Temple's inequality for the spin-1 XXZ model on a graph of five sites and seven bonds

The bonds ⟨ij⟩ are 1–2, 1–3, 2–3, 2–4, 2–5, 3–4, 3–5. H = Σ J [Δ SᵢᶻSⱼᶻ − SᵢˣSⱼˣ − SᵢʸSⱼʸ], in the sector whose total Sᶻ is N below its maximum. Enclose the lowest eigenvalue E₀ for
  (a) N = 5; J = 2; Δ = 3
  (b) N = 5; J = 2; Δ = 1

Bounds on energies and overlaps are rounded outwards (lower ones down, upper ones up). Percentages come from the rounded numbers as printed.

(a) Label each site by its number m of steps down from Sᶻ = 1, and write each coefficient as ψ times the root of the product of the binomial coefficients C(2, m). No off-diagonal element is positive, so by Perron–Frobenius some ground state is nonnegative and has every symmetry. Up to the site permutations (1 4 5), (1 4) and (2 3), and flipping all spins, the amplitudes (with their weights) are ψ₁ on 22100 (24), ψ₂ on 22010 (24), ψ₃ on 21110 (48), ψ₄ on 21011 (96), ψ₅ on 20021 (12), ψ₆ on 12011 (16), ψ₇ on 11111 (32). The weight w counts the configurations that share an amplitude, times that product. H is symmetric for the squared norm Σ wψ², and ⟨H⟩ = Σ wψ(Hψ)/Σ wψ². On the amplitudes, H acts as
  (Hψ)₁ = −8ψ₁ − 4ψ₂ − 8ψ₃ − 2ψ₅
  (Hψ)₂ = −4ψ₁ − 6ψ₂ − 4ψ₃ − 8ψ₄
  (Hψ)₃ = −4ψ₁ − 2ψ₂ − 8ψ₄
  (Hψ)₄ = −2ψ₂ − 4ψ₃ − 8ψ₄ − 2ψ₅ − 2ψ₆ − 4ψ₇
  (Hψ)₅ = −4ψ₁ − 16ψ₄ − 18ψ₅
  (Hψ)₆ = −12ψ₄ − 6ψ₆ − 4ψ₇
  (Hψ)₇ = −12ψ₄ − 2ψ₆

Delete row and column 5. What is left maps (4, 5, 3, 4, 5, 3) to (−76, −90, −58, −76, −90, −58), so none of its levels is below the smallest entry-by-entry ratio of the second vector to the first (Barta). By interlacing, the second level of these equations is at least β = −58/3. Then ⟨(H − E₀)(H − β)⟩ ≥ 0 gives E₀ ≥ ⟨H⟩ − σ²/(β − ⟨H⟩), for a state of variance σ² with ⟨H⟩ < β (Temple), while E₀ ≤ ⟨H⟩.

ψ = (1, 1, 1, 1, 4, 1, 1) has Hψ = (−28, −22, −14, −28, −92, −22, −14), and
  ⟨ψ|ψ⟩ = 24 + 24 + 48 + 96 + 192 + 16 + 32 = 432
  ⟨ψ|Hψ⟩ = −672 − 528 − 672 − 2688 − 4416 − 352 − 448 = −9776
  ⟨Hψ|Hψ⟩ = 18816 + 11616 + 9408 + 75264 + 101568 + 7744 + 6272 = 230688
So ⟨H⟩ = −9776/432 = −611/27 ≤ −22.6296 and σ² = 230688/432 − (9776/432)² ≈ 21.8999. In terms of the three sums, Temple's bound is (β⟨ψ|Hψ⟩ − ⟨Hψ|Hψ⟩)/(β⟨ψ|ψ⟩ − ⟨ψ|Hψ⟩), so E₀ ≥ [−(58/3)·(−9776) − 230688]/[−(58/3)·432 + 9776] = −7816/267 ≥ −29.2735.

ψ = (4, 3, 2, 4, 15, 3, 2) has Hψ = (−90, −74, −54, −90, −350, −74, −54), and
  ⟨ψ|ψ⟩ = 384 + 216 + 192 + 1536 + 2700 + 144 + 128 = 5300
  ⟨ψ|Hψ⟩ = −8640 − 5328 − 5184 − 34560 − 63000 − 3552 − 3456 = −123720
  ⟨Hψ|Hψ⟩ = 194400 + 131424 + 139968 + 777600 + 1470000 + 87616 + 93312 = 2894320
So ⟨H⟩ = −123720/5300 = −6186/265 ≤ −23.3433 and σ² = 2894320/5300 − (123720/5300)² ≈ 1.1840. Then E₀ ≥ [−(58/3)·(−123720) − 2894320]/[−(58/3)·5300 + 123720] ≥ −23.6387. This state's squared overlap with the ground state is at least (β − ⟨H⟩)/(β − E₀) (Eckart), and so by the lower bound at least 0.931.

Hence −23.6387 ≤ E₀ ≤ −23.3433, a gap of 5.5% of the trial energy's depth below the best unsymmetrized configuration (at −18). Numerically (uncertified) E₀ ≈ −23.3887, so the lower bound has 85% of the slack.

(b) Now
  (Hψ)₁ = −4ψ₁ − 4ψ₂ − 8ψ₃ − 2ψ₅
  (Hψ)₂ = −4ψ₁ − 2ψ₂ − 4ψ₃ − 8ψ₄
  (Hψ)₃ = −4ψ₁ − 2ψ₂ − 8ψ₄
  (Hψ)₄ = −2ψ₂ − 4ψ₃ − 4ψ₄ − 2ψ₅ − 2ψ₆ − 4ψ₇
  (Hψ)₅ = −4ψ₁ − 16ψ₄ − 6ψ₅
  (Hψ)₆ = −12ψ₄ − 2ψ₆ − 4ψ₇
  (Hψ)₇ = −12ψ₄ − 2ψ₆

Delete row and column 4. What is left maps (4, 3, 2, 3, 1, 1) to (−50, −30, −22, −34, −6, −2), so β = −25/2.

ψ = (1, 1, 1, 1, 2, 1, 1) has Hψ = (−20, −18, −14, −20, −32, −18, −14), and
  ⟨ψ|ψ⟩ = 24 + 24 + 48 + 96 + 48 + 16 + 32 = 288
  ⟨ψ|Hψ⟩ = −480 − 432 − 672 − 1920 − 768 − 288 − 448 = −5008
  ⟨Hψ|Hψ⟩ = 9600 + 7776 + 9408 + 38400 + 12288 + 5184 + 6272 = 88928
So ⟨H⟩ = −5008/288 = −313/18 ≤ −17.3888 and σ² = 88928/288 − (5008/288)² ≈ 6.4043. Then E₀ ≥ [−(25/2)·(−5008) − 88928]/[−(25/2)·288 + 5008] = −3291/176 ≥ −18.6989.

ψ = (9, 9, 7, 9, 16, 9, 7) has Hψ = (−160, −154, −126, −160, −276, −154, −126), and
  ⟨ψ|ψ⟩ = 1944 + 1944 + 2352 + 7776 + 3072 + 1296 + 1568 = 19952
  ⟨ψ|Hψ⟩ = −34560 − 33264 − 42336 − 138240 − 52992 − 22176 − 28224 = −351792
  ⟨Hψ|Hψ⟩ = 614400 + 569184 + 762048 + 2457600 + 914112 + 379456 + 508032 = 6204832
So ⟨H⟩ = −351792/19952 ≤ −17.6319 and σ² = 6204832/19952 − (351792/19952)² ≈ 0.1035. Then E₀ ≥ [−(25/2)·(−351792) − 6204832]/[−(25/2)·19952 + 351792] ≥ −17.6521. This state's squared overlap with the ground state is at least 0.996.

Hence −17.6521 ≤ E₀ ≤ −17.6319, a gap of 0.17% of the trial energy's depth below the best unsymmetrized configuration (at −6). Numerically E₀ ≈ −17.6377, so the lower bound has 71% of the slack.